A local average in the repulsive lattice gas on the checkerboard lattice with two types of bond

The infinite checkerboard lattice has sites A and B in each cell (x,y). With a bare letter meaning cell 0, the bonds of type 1 are the translates of A–A(1,0), A–B(1,0), A–B(0,−1) and B–B(0,1); those of type 2 are the translates of A–B and A–B(1,−1). Each site holds n = 0 or 1 particles. The Boltzmann weight has a factor (1/5)^(nᵢnⱼ) for each bond of type 1 and (3/5)^(nᵢnⱼ) for each bond of type 2. Bound ⟨nᵢ⟩ on site B, averaged over the lattice's symmetries, in any periodic Gibbs state.

Bounds are rounded outwards (lower ones down, upper ones up), and the gaps between them come from the printed numbers.

Averaging over lattice symmetries keeps a state Gibbs. In a Gibbs state any finite set of free sites has Boltzmann probabilities given its boundary (the Dobrushin–Lanford–Ruelle equations), but the boundary's distribution is unknown. So any quantity's average lies between its least and greatest conditional mean, and terms that average to zero by symmetry may be added to it first. The tables give these conditional means, with one boundary state for each distinct row of means, and in each ⟨X⟩ is the wanted average.

Let site 0 = A be free, with the boundary 1 = A(1,0), 2 = A(−1,0), 3 = B(1,0), 4 = B(0,−1), 5 = B, 6 = B(1,−1). Take X = n₀, Y = (n₁ + n₂ + n₃ + n₄ + n₅ + n₆)/6, V = (n₀n₁ + n₀n₂)/2 and W = (n₃n₆ + n₄n₅)/2. By symmetry ⟨X⟩ = ⟨Y⟩ and ⟨V⟩ = ⟨W⟩.
boundary | odds 0:1 | X | Y | V | W | X − (1/2)(X − Y) | X − (12/29)(X − Y) + (17/27)(V − W)
000000 | 1:1 | 1/2 | 0 | 0 | 0 | 0.250 | 0.293
000001 | 5:3 | 3/8 | 1/6 | 0 | 0 | 0.271 | 0.289
000011 | 25:9 | 9/34 | 1/3 | 0 | 0 | 0.299 | 0.293
000100 | 5:1 | 1/6 | 1/6 | 0 | 0 | 1/6 | 0.167
000101 | 25:3 | 3/28 | 1/3 | 0 | 0 | 0.220 | 0.201
000110 | 25:3 | 3/28 | 1/3 | 0 | 1/2 | 0.220 | −0.114
000111 | 125:9 | 9/134 | 1/2 | 0 | 1/2 | 0.284 | −0.069
001100 | 25:1 | 1/26 | 1/3 | 0 | 0 | 0.186 | 0.160
001101 | 125:3 | 3/128 | 1/2 | 0 | 1/2 | 0.262 | −0.094
001111 | 625:9 | 9/634 | 2/3 | 0 | 1 | 0.340 | −0.345
010000 | 5:1 | 1/6 | 1/6 | 1/12 | 0 | 1/6 | 0.219
010001 | 25:3 | 3/28 | 1/3 | 3/56 | 0 | 0.220 | 0.234
010011 | 125:9 | 9/134 | 1/2 | 9/268 | 0 | 0.284 | 0.267
010100 | 25:1 | 1/26 | 1/3 | 1/52 | 0 | 0.186 | 0.173
010101 | 125:3 | 3/128 | 1/2 | 3/256 | 0 | 0.262 | 0.228
010110 | 125:3 | 3/128 | 1/2 | 3/256 | 1/2 | 0.262 | −0.087
010111 | 625:9 | 9/634 | 2/3 | 9/1268 | 1/2 | 0.340 | −0.026
011100 | 125:1 | 1/126 | 1/2 | 1/252 | 0 | 0.254 | 0.214
011101 | 625:3 | 3/628 | 2/3 | 3/1256 | 1/2 | 0.336 | −0.035
011111 | 3125:9 | 9/3134 | 5/6 | 9/6268 | 1 | 0.418 | −0.282
110000 | 25:1 | 1/26 | 1/3 | 1/26 | 0 | 0.186 | 0.185
110001 | 125:3 | 3/128 | 1/2 | 3/128 | 0 | 0.262 | 0.235
110011 | 625:9 | 9/634 | 2/3 | 9/634 | 0 | 0.340 | 0.29312
110100 | 125:1 | 1/126 | 1/2 | 1/126 | 0 | 0.254 | 0.217
110101 | 625:3 | 3/628 | 2/3 | 3/628 | 0 | 0.336 | 0.282
110110 | 625:3 | 3/628 | 2/3 | 3/628 | 1/2 | 0.336 | −0.033
110111 | 3125:9 | 9/3134 | 5/6 | 9/3134 | 1/2 | 0.418 | 0.034
111100 | 625:1 | 1/626 | 2/3 | 1/626 | 0 | 0.334 | 0.278
111101 | 3125:3 | 3/3128 | 5/6 | 3/3128 | 1/2 | 0.417 | 0.031
111111 | 15625:9 | 9/15634 | 1 | 9/15634 | 1 | 0.500 | −0.215
X − (1/2)(X − Y) is least at 000100 and 010000, so ⟨X⟩ ≥ 1/6. X − (12/29)(X − Y) + (17/27)(V − W) is greatest at 110011, so ⟨X⟩ ≤ 0.2932.

Using every such identity gives a linear program for the boundary states' probabilities. Each row below adds one set of free sites, which replaces any that it contains. Ill-conditioning stops the optimization short in row 6. Gaps are relative to |⟨nᵢ⟩|, which is 0.223 at the last row's midpoint.
region added | unknowns | ⟨nᵢ⟩ ≥ | ⟨nᵢ⟩ ≤ | gap | time
each single site | 36 | 0.206 | 0.249 | 19% | 0.01 s
A, A(1,0) | 136 | 0.211 | 0.237 | 12% | 0.02 s
B(0,−1), A | 272 | 0.212 | 0.229 | 7.6% | 0.07 s
A, B | 408 | 0.216 | 0.228 | 5.4% | 0.2 s
A, B, A(0,1) | 648 | 0.216 | 0.228 | 5.4% | 0.4 s
A(1,−1), B(1,−1), A | 1,176 | 0.216 | 0.228 | 5.4% | 3 s
A, B, B(1,0), A(0,1) | 740 | 0.2181 | 0.2271 | 4.0% | 0.5 s
A, B, A(1,0), B(1,0), A(0,1) | 1,024 | 0.2191 | 0.2257 | 3.0% | 3 s
A, B, A(1,0), B(2,0), A(0,1), A(1,1) | 2,080 | 0.2213 | 0.2255 | 1.9% | 29 s
A, B, B(1,0), A(0,1), B(0,1), B(1,1), A(0,2) | 528 | 0.2213 | 0.2255 | 1.9% | 1 s

In row 5, the range is [0.004, 0.493] from one region and its own symmetries alone, [0.206, 0.262] with identities between single sites and [0.214, 0.230] with those between pairs. The largest shifts, in total variation, that each neighbour alone can cause in a site's distribution sum to as much as 4×1/3 + 2×1/8 ≈ 1.58, so Dobrushin's criterion does not apply. With the weight (1/5)^(nᵢnⱼ) changed to w^(nᵢnⱼ), row 5 gives [0.193, 0.213] at w = 1/15, [0.203, 0.219] at w = 1/8, [0.241, 0.248] at w = 1/3 and [0.275, 0.278] at w = 1/2.